Is the CCSD density matrix that of any state? Thioformamide (H₂NCHS) with C–N at 2.3 Å, (8e, 8o)

The model geometry is planar Cs, with these bond lengths in Å: C–N 1.34; C–S 1.64; N–H1 1.01; N–H2 1.01; C–H3 1.10. Angles: S–C–N 126°, H1–N–C 122°, H2–N–C 119°, H3–C–N 112°. Dihedral: H1–N–C–S 180°. From there C–N is set to 2.3 Å, the pieces moving rigidly. H is the Coulomb Hamiltonian of 8 electrons in the 8 natural orbitals of a ¹A′ CASSCF/cc-pVDZ solution, with 12 inner orbitals (10 a′, 2 a″) kept full. This finite model is defined by its integrals in double precision, and its lower bounds say nothing about the continuum.

Orbitals (Cs labels; main atomic weights):
1 (a′): σ(N–H2); N 2p 42%, H2 1s 36%
2 (a′): σ(C–S); S 3p 50%, C 2p 28%
3 (a″): π(C–S); S 3p 59%, C 2p 40%
4 (a′): σ(C–N); N 2p 46%, C 2p 33%
5 (a′): σ*(C–N); C 2p 36%, N 2p 35%
6 (a″): π*(C–S); C 2p 59%, S 3p 40%
7 (a′): σ*(C–S); S 3p 42%, C 2p 30%
8 (a′): σ*(N–H2); H2 1s 58%, N 2p 27%

The determinant Φ with occupations |22220000⟩ lies at −491.3716 hartree. E is H's lowest singlet eigenvalue, in millihartree (mEh) from there, and −E will be called the correlation energy. Which positivity conditions do the CCSD moments break, and does that take the CCSD energy below E?

Energy bounds are rounded outwards (lower ones down, upper ones up), and the Hartree–Fock, MP2, CCSD and CCSD(T) energies towards E. The bounds' gaps, and the percentages that follow, come from the printed numbers.

⟨H⟩ is linear in the one- and two-electron density matrices (the moments), so its minimum under conditions that every state obeys is a lower bound, here certified in interval arithmetic. The minimizing moments are called the optimum. With annihilators a, occupations n = a†a and their total N, ⟨B†B⟩ ≥ 0 for any linear combination B of monomials aa (D), a†a† (Q) or a†a (G). For aaa (T1) or a†aa (T2), the three-electron terms cancel in ⟨B†B + BB†⟩ ≥ 0. The moments are spin-invariant, and obey the sum rules ⟨X(N − 8)⟩ = ⟨XS_z⟩ = 0 for X = 1 or a†a.

Full CI (924 ¹A′ functions) gives a state Ψ with the leading weights |22220000⟩ 0.839, |22202000⟩ 0.085, |22020200⟩ 0.033, |21120110⟩ 0.011, |22111100⟩ 0.0058, |02220002⟩ 0.0058. Ψ proves E ≤ −148.302 and is numerically exact, so a lower bound's gap to that is its own slack. MP2, CCSD (iterated from the CISD amplitudes) and CCSD(T) are floating-point values for the same H, on the restricted Hartree–Fock solution that Φ relaxes to. Its HOMO–LUMO gap is 0.51 hartree. In mEh from Φ, it lies at −1.571, MP2 at −106.783, CCSD at −146.321 and CCSD(T) at −147.625.

The CCSD moments are symmetrized matrix elements between its left (Λ) and right states. They obey the sum rules and give its energy, but since the two states differ, squares need not be positive. Like the optima, they are uncertified. In this selection, n with no arrow counts both spins, and S is an orbital's spin.
rounded mean of | Ψ | CCSD | DQG+T1+T2 | DQG
n₁ | 1.982 | 1.983 | 1.982 | 1.980
n₂ | 1.971 | 1.973 | 1.970 | 1.966
n₃ | 1.903 | 1.906 | 1.901 | 1.887
n₄ | 1.806 | 1.809 | 1.805 | 1.801
n₅ | 0.196 | 0.192 | 0.197 | 0.202
n₆ | 0.098 | 0.094 | 0.100 | 0.114
n₇ | 0.027 | 0.025 | 0.027 | 0.030
n₈ | 0.018 | 0.017 | 0.018 | 0.020
a†₅↑a†₅↓a₄↓a₄↑ | −0.286 | −0.284 | −0.285 | −0.290
a†₆↑a†₆↓a₃↓a₃↑ | −0.187 | −0.185 | −0.187 | −0.196
a†₈↑a†₈↓a₁↓a₁↑ | −0.083 | −0.083 | −0.083 | −0.086
S₃·S₆ | −0.009 | −0.008 | −0.008 | −0.007
S₂·S₇ | −0.008 | −0.008 | −0.008 | −0.009

An eigenvalue is the least value of a condition's mean square over B with coefficients of norm 1. For the CCSD moments:
condition | eigenvalue | its operator B
D | −0.00051 | 0.64 a₆↓a₅↑ − 0.64 a₆↑a₅↓ − 0.29 a₇↓a₆↑ + 0.29 a₇↑a₆↓ + …
Q | −0.00058 | 0.68 a†₃↑a†₄↓ − 0.68 a†₃↓a†₄↑ − 0.18 a†₂↑a†₃↓ + 0.18 a†₂↓a†₃↑ + …
G | −0.00093 | 0.53 a†₃↑a₆↑ − 0.53 a†₃↓a₆↓ − 0.43 a†₄↑a₅↑ + 0.43 a†₄↓a₅↓ + 0.11 a†₅↑a₄↑ + …
T1 | −0.00007 | 0.71 a₆↓a₆↑a₂↑ + 0.42 a₇↑a₆↓a₃↑ − 0.26 a₇↑a₆↑a₃↓ + 0.26 a₆↑a₅↓a₃↑ − 0.22 a₆↓a₅↑a₃↑ + …
T2 | −0.0016 | 0.49 n₅↑a₄↑ + 0.48 n₅↓a₄↑ − 0.40 a†₄↓a₅↓a₅↑ − 0.38 n₄↓a₄↑ + 0.15 n₇↑a₄↑ + …

CCSD violates D, for example on orbitals 5 [σ*(C–N)], 6 [π*(C–S)] and 7 [σ*(C–S)]. Take B₁ = a₇↑a₆↑ and B₂ = a₆↑a₅↑.
rounded mean of | Ψ | CCSD
B₁†B₁ = n₆↑n₇↑ | 0.00265 | 0.00163
B₂†B₂ = n₅↑n₆↑ | 0.00473 | 0.00004
B₁†B₂ = −n₆↑a†₇↑a₅↑ | −0.00052 | −0.00043
In the last column the cross term's size exceeds the Cauchy–Schwarz limit √(0.00163×0.00004) = 0.00026. For B = B₁ + 3B₂, ⟨B†B⟩ = 0.00163 + 9×0.00004 − 6×0.00043 = −0.00059, against 0.04210 in Ψ.

CCSD violates Q, for example on orbitals 2 [σ(C–S)], 3 [π(C–S)] and 6 [π*(C–S)]. Take B₁ = a†₆↑a†₆↓, B₂ = a†₃↑a†₃↓ and B₃ = a†₂↑a†₂↓.
rounded mean of | Ψ | CCSD
B₁†B₁ = (1−n₆↑)(1−n₆↓) = 1 − n₆↑ − n₆↓ + n₆↑n₆↓ | 0.94053 | 0.94248
B₂†B₂ = (1−n₃↑)(1−n₃↓) = 1 − n₃↑ − n₃↓ + n₃↑n₃↓ | 0.03813 | 0.03635
B₃†B₃ = (1−n₂↑)(1−n₂↓) = 1 − n₂↑ − n₂↓ + n₂↑n₂↓ | 0.00656 | 0.00613
B₁†B₂ = a₆↓a₆↑a†₃↑a†₃↓ = a†₃↑a†₃↓a₆↓a₆↑ | −0.18683 | −0.18477
B₁†B₃ = a₆↓a₆↑a†₂↑a†₂↓ = a†₂↑a†₂↓a₆↓a₆↑ | −0.02504 | −0.02483
B₂†B₃ = a₃↓a₃↑a†₂↑a†₂↓ = a†₂↑a†₂↓a₃↓a₃↑ | 0.00627 | 0.00635
For B = B₁ + 5B₂ − B₃, the last column gives ⟨B†B⟩ = 0.94248 + 25×0.03635 + 0.00613 − 10×0.18477 + 2×0.02483 − 10×0.00635 = −0.00418, against 0.01942 in Ψ.

CCSD violates G, for example on orbitals 3 [π(C–S)], 4 [σ(C–N)], 5 [σ*(C–N)], 6 [π*(C–S)] and 7 [σ*(C–S)]. Take B₁ = a†₆↑a₄↓, B₂ = a†₃↑a₇↓ and B₃ = a†₃↑a₅↓.
rounded mean of | Ψ | CCSD
B₁†B₁ = n₄↓(1−n₆↑) = n₄↓ − n₄↓n₆↑ | 0.85985 | 0.85907
B₂†B₂ = (1−n₃↑)n₇↓ = n₇↓ − n₃↑n₇↓ | 0.00539 | 0.00446
B₃†B₃ = (1−n₃↑)n₅↓ = n₅↓ − n₃↑n₅↓ | 0.00656 | 0.00189
B₁†B₂ = a†₄↓a₆↑a†₃↑a₇↓ = −a†₃↑a†₄↓a₇↓a₆↑ | −0.01070 | −0.00960
B₁†B₃ = a†₄↓a₆↑a†₃↑a₅↓ = a†₃↑a†₄↓a₆↑a₅↓ | 0.03704 | 0.03596
B₂†B₃ = (1 − n₃↑)a†₇↓a₅↓ | 0.00126 | 0.00119
For B = B₁ + 7B₂ − 19B₃, the last column gives ⟨B†B⟩ = 0.85907 + 49×0.00446 + 361×0.00189 − 14×0.00960 − 38×0.03596 − 266×0.00119 = −0.05752, against 1.59964 in Ψ.

The lower bounds L are:
conditions | L | gap over −E | seconds
DQ | −1292.582 | 772% | 0.1
DQG | −157.151 | 6.0% | 0.2
DQG+T1 | −151.485 | 2.1% | 0.5
DQG+T1+T2 | −148.914 | 0.41% | 3.9
Each comes with an identity ⟨H⟩ − L = a sum of squares, which holds for any moments that obey the sum rules. Split by condition, the certificates found give, in mEh:
certificate | moments | D | Q | G | T1 | T2 | rounding | ⟨H⟩ − L
DQ | Ψ | 574.657 | 569.622 | – | – | – | 0.001 | 1144.280
DQ | CCSD | 576.378 | 569.884 | – | – | – | −0.001 | 1146.261
DQG | Ψ | 1.149 | 0.934 | 6.765 | – | – | 0.001 | 8.849
DQG | CCSD | 0.972 | 0.962 | 8.896 | – | – | 0.000 | 10.830
DQG+T1 | Ψ | 0.197 | 0.092 | 2.173 | 0.720 | – | 0.001 | 3.183
DQG+T1 | CCSD | 0.045 | 0.069 | 4.176 | 0.874 | – | 0.000 | 5.164
DQG+T1+T2 | Ψ | 0.004 | 0.016 | 0.250 | 0.010 | 0.330 | 0.002 | 0.612
DQG+T1+T2 | CCSD | 0.009 | 0.001 | 0.965 | 0.035 | 1.583 | 0.000 | 2.593

CCSD is at least 1.981 mEh above E (about 1.3% of −E), although no state has its moments. CCSD(T) is at least 0.677 mEh above E (about 0.46% of −E). MP2 is at least 41.519 mEh above E (about 28% of −E).